A particle in a floor plan of nine rectangles

· A B C ·
D E F G H
I · · · ·

The columns are 2, 3, 4, 1 and 2 wide, and the rows, from the top, 2, 1 and 3 high. Bound the lowest eigenvalue λ of the continuum −∇² in the lettered region, with ψ = 0 on its walls. Which shared edges matter most to the lower bound?

Bounds are rounded outwards (lower ones down, upper ones up). Gaps and losses come from the printed bounds.

Enlarging the region lowers λ, so the enclosing 12×6 box gives λ ≥ π²(1/144 + 1/36) ≥ 0.3426. Rounding it into a disc of the same area 34 also lowers it (Faber–Krahn), so λ ≥ 2.4048²π/34 ≥ 0.5343. Along a wall-to-wall chord of length ℓ, the kinetic energy is at least π²/ℓ² per unit probability. Summed over the axis-parallel chords through a point, 1/ℓ² is 1/144 + 1/16 = 5/72 in D; 1/144 + 1/9 = 17/144 in E, F and G; 1/64 + 1/9 = 73/576 in A, B and C; 1/16 + 1/4 = 5/16 in I; 1/144 + 1 = 145/144 in H. So λ ≥ 5π²/72 ≥ 0.6853.

The inscribed 8×3 rectangle ABCEFG gives λ ≤ 73π²/576 ≤ 1.251.

Hersch's method gives each shared edge its own number p, and adds p∫ψ² over that edge to the energy on one side and −p∫ψ² on the other, which changes nothing in total. Each rectangle then separates into intervals with these Robin coefficients at their ends (∞ at walls), and λ is at least the lowest rectangle's level. The table gives each interval's two coefficients and its ground state, with rounded constants and coordinates measured within the rectangle, and adds up the exact levels, each rounded down.

rectangle | x ends: ground state | y ends: ground state | level ≥
A | (∞, −0.148): sin(0.407x) | (0.577, ∞): sin(1.04(2−y)) | 0.1660 + 1.0792 = 1.2452
B | (0.148, 0.905): sin(0.384(4−x) + 0.40) | (0.607, ∞): sin(1.05(2−y)) | 0.1476 + 1.0981 = 1.2457
C | (−0.905, ∞): sin(0.529(1−x)) | (0.41, ∞): sin(0.983(2−y)) | 0.2796 + 0.9662 = 1.2458
D | (∞, −1.739): sinh(1.74x) | (1.108, ∞): sin(2.06(1−y)) | −3.0125 + 4.2582 = 1.2457
E | (1.739, −0.177): sin(0.284x + 0.16) | (∞, −0.577): sin(1.08y) | 0.0805 + 1.1668 = 1.2473
F | (0.177, 0.885): sin(0.394(4−x) + 0.42) | (∞, −0.607): sin(1.04y) | 0.1549 + 1.0904 = 1.2453
G | (−0.885, 2.936): sinh(0.573(1−x) + 0.20) | (∞, −0.41): sin(1.26y) | −0.3280 + 1.5751 = 1.2471
H | (−2.936, ∞): sinh(2.94(2−x)) | (∞, ∞): sin(πy) | −8.6199 + 9.8696 = 1.2497
I | (∞, ∞): sin(πx/2) | (∞, −1.108): sinh(1.11y) | 2.4674 − 1.2213 = 1.2461

Hence λ ≥ 1.2452, set by A. Subdividing tightens this. Each row below uses the optimal p on its grid for the lower bound, and Rayleigh–Ritz with piecewise biquadratic functions for the upper one. Graded parts grow as 1:3:5:… from both ends.

parts per side | numbers p | functions | lower | upper | gap/upper | time
1 | 10 | 21 | 1.2457 | 1.2590 | 1.1% | 7 ms
2 equal | 56 | 113 | 1.2471 | 1.2499 | 0.22% | 10 ms
4 equal | 256 | 513 | 1.24785 | 1.24877 | 0.074% | 30 ms
8 equal | 1088 | 2177 | 1.24823 | 1.24863 | 0.032% | 0.1 s
8 graded | 1088 | 2177 | 1.24842 | 1.24860 | 0.014% | 90 ms
16 graded | 4480 | 8961 | 1.248528 | 1.248577 | 0.0039% | 0.3 s

The certificate's 1.2452 closes 99.4% of the gap between the chords' 0.6853 and the upper bound 1.248577.

The undivided rectangles give 1.245 with optimal p. Here one edge at a time is held at p = 0, a plain Neumann cut, and the others are re-optimized.

edge | size of its best p | λ ≥ | loss
B–F | 0.61 | 0.882 | 0.363
A–E | 0.58 | 1.076 | 0.169
B–C | 0.91 | 1.174 | 0.071
A–B | 0.15 | 1.222 | 0.023
F–G | 0.89 | 1.232 | 0.013
D–E | 1.74 | 1.237 | 0.008
G–H | 2.94 | 1.241 | 0.004
E–F | 0.18 | 1.242 | 0.003
C–G | 0.41 | 1.243 | 0.002
D–I | 1.11 | 1.244 | 0.001

The largest p, 2.94 at G–H, isn't the most needed: its two rectangles hold 0.3% of the best trial state, and those of B–F hold 72%.